A wire network of six cells at flux 2/5 per square

· · 1 1 ·
· · 2 1 3
4 5 2 2 6
2 2 2 2 ·

Equal digits mark the unit squares of one cell, and thin wires follow the cells' outlines. With f = 2/5 flux quanta per square, bound the lowest eigenvalue λ of (−i d/ds − a)², where a is the vector potential along a wire and junctions are Kirchhoff. In a superconductor, λ sets the Little–Parks shift of Tc.

Bounds are rounded outwards (lower ones down, upper ones up). Percentages come from the printed bounds.

From the picture's lower left corner, the junctions are at A(2, 3), B(4, 3), C(1, 2), D(2, 2), E(4, 2), F(5, 2), G(0, 1), H(1, 1), I(4, 1). A ring of length P whose flux is δ from an integer costs at least (2πδ/P)². Share out each wire's kinetic energy among rings:

cells enclosed | wires | P | flux | level | share | share×level ≥
3 | BE BF EF | 4 | 2/5 | π²/25 | 1/6 | 0.0657
4 | CG CH GH | 4 | 2/5 | π²/25 | 1/6 | 0.0657
5 | CD CH DH | 4 | 2/5 | π²/25 | 1/6 | 0.0657
6 | EF EI FI | 4 | 2/5 | π²/25 | 1/6 | 0.0657
1, 3 | AB AE BF EF | 10 | 8/5 | 4π²/625 | 1/3 | 0.0210
1, 2, 5 | AB AD BE CD CH EI GH GI | 16 | 22/5 | π²/400 | 1/6 | 0.0041
1, 2, 6 | AB AD BE DH EF FI GH GI | 18 | 22/5 | 4π²/2025 | 1/6 | 0.0032
2, 4, 5 | AD AE CD CG EI GI | 14 | 18/5 | 4π²/1225 | 2/3 | 0.0214

No wire's shares may exceed 1 in all, and each wire collects share×level from every ring through it. The phase θ is for later.

wire | cells beside it | ℓ | θ = 2πf∫x dy | share used | cost per probability
AB | 1 | 4 | −8π/5 | 2/3 | 0.0210 + 0.0041 + 0.0032 = 0.0283
AD | 2 | 1 | −8π/5 | 1 | 0.0041 + 0.0032 + 0.0214 = 0.0287
AE | 1, 2 | 3 | −12π/5 | 1 | 0.0210 + 0.0214 = 0.0424
BE | 1, 3 | 1 | −16π/5 | 1/2 | 0.0657 + 0.0041 + 0.0032 = 0.0730
BF | 3 | 2 | −4π | 1/2 | 0.0657 + 0.0210 = 0.0867
CD | 5 | 1 | 0 | 1 | 0.0657 + 0.0041 + 0.0214 = 0.0912
CG | 4 | 2 | 0 | 5/6 | 0.0657 + 0.0214 = 0.0871
CH | 4, 5 | 1 | −4π/5 | 1/2 | 0.0657 + 0.0657 + 0.0041 = 0.1355
DH | 2, 5 | 2 | −8π/5 | 1/3 | 0.0657 + 0.0032 = 0.0689
EF | 3, 6 | 1 | 0 | 5/6 | 0.0657 + 0.0657 + 0.0210 + 0.0032 = 0.1556
EI | 2, 6 | 1 | −16π/5 | 1 | 0.0657 + 0.0041 + 0.0214 = 0.0912
FI | 6 | 2 | −4π | 1/3 | 0.0657 + 0.0032 = 0.0689
GH | 2, 4 | 1 | 0 | 1/2 | 0.0657 + 0.0041 + 0.0032 = 0.0730
GI | 2 | 6 | 16π/5 | 1 | 0.0041 + 0.0032 + 0.0214 = 0.0287

The cheapest wire bounds the whole, so λ ≥ 0.0283, set by AB. From above, London's trial state has constant modulus. If its phase winds (1, 3, 1, 1, 0, 0) times around the cells, its loop currents 2πj obey Kirchhoff's equations, with lengths as resistances and winding − flux as the source:

8j₁ − 3j₂ − j₃ = 1 − 6/5
−3j₁ + 14j₂ − j₄ − 2j₅ − j₆ = 3 − 14/5
−j₁ + 4j₃ − j₆ = 1 − 2/5
−j₂ + 4j₄ − j₅ = 1 − 2/5
−2j₂ − j₄ + 4j₅ = −2/5
−j₂ − j₃ + 4j₆ = −2/5

Thus j ≈ (−0.00474, 0.00979, 0.13272, 0.13725, −0.06079, −0.06437), and Σj×(right side) ≈ 0.21495. Times 4π², over the total length 28, this gives λ ≤ 0.3031. The windings (1, 3, 1, 0, 0, 0) give the next-lowest value, 0.3127.

Solving on each wire gives an exact count. The levels below k² number Σ⌊kℓ/π⌋ plus the negative pivots of the Hermitian matrix with diagonal Σ cot kℓ and off-diagonals −Σexp(iθ)/sin kℓ.

Here every kℓ is below π, so only the pivots count.

k | pivots, A to I | count
0.3686 | 3.19, 3.47, 6.28, 2.42, 4.59, 3.55, 2.38, 2.86, 0.00085 | 0
0.3687 | 3.19, 3.47, 6.28, 2.41, 4.58, 3.55, 2.38, 2.86, −0.0045 | 1

The count gives 0.135865 ≤ λ ≤ 0.135940. The rings reach 21% of that upper bound, and London's exceeds it by 123%.

The three methods at this and other fields:

flux f | rings' bound, best shares | λ | London's bound | windings
1/12 | 0.0163 | 0.0307 to 0.0308 | 0.0321 | (0, 1, 0, 0, 0, 0)
1/6 | 0.0387 | 0.0793 to 0.0794 | 0.0941 | (1, 1, 0, 0, 0, 0)
1/4 | 0.0375 | 0.0987 to 0.0988 | 0.123 | (1, 2, 0, 0, 0, 0)
1/3 | 0.0203 | 0.128 to 0.129 | 0.216 | (1, 3, 0, 0, 0, 0)
2/5 | 0.0293 | 0.135865 to 0.135940 | 0.304 | (1, 3, 1, 1, 0, 0)
5/12 | 0.0247 | 0.134 to 0.135 | 0.299 | (1, 3, 1, 1, 0, 0)
1/2 | 0.0468 | 0.143 to 0.144 | 0.314 | (2, 3, 0, 0, 1, 1)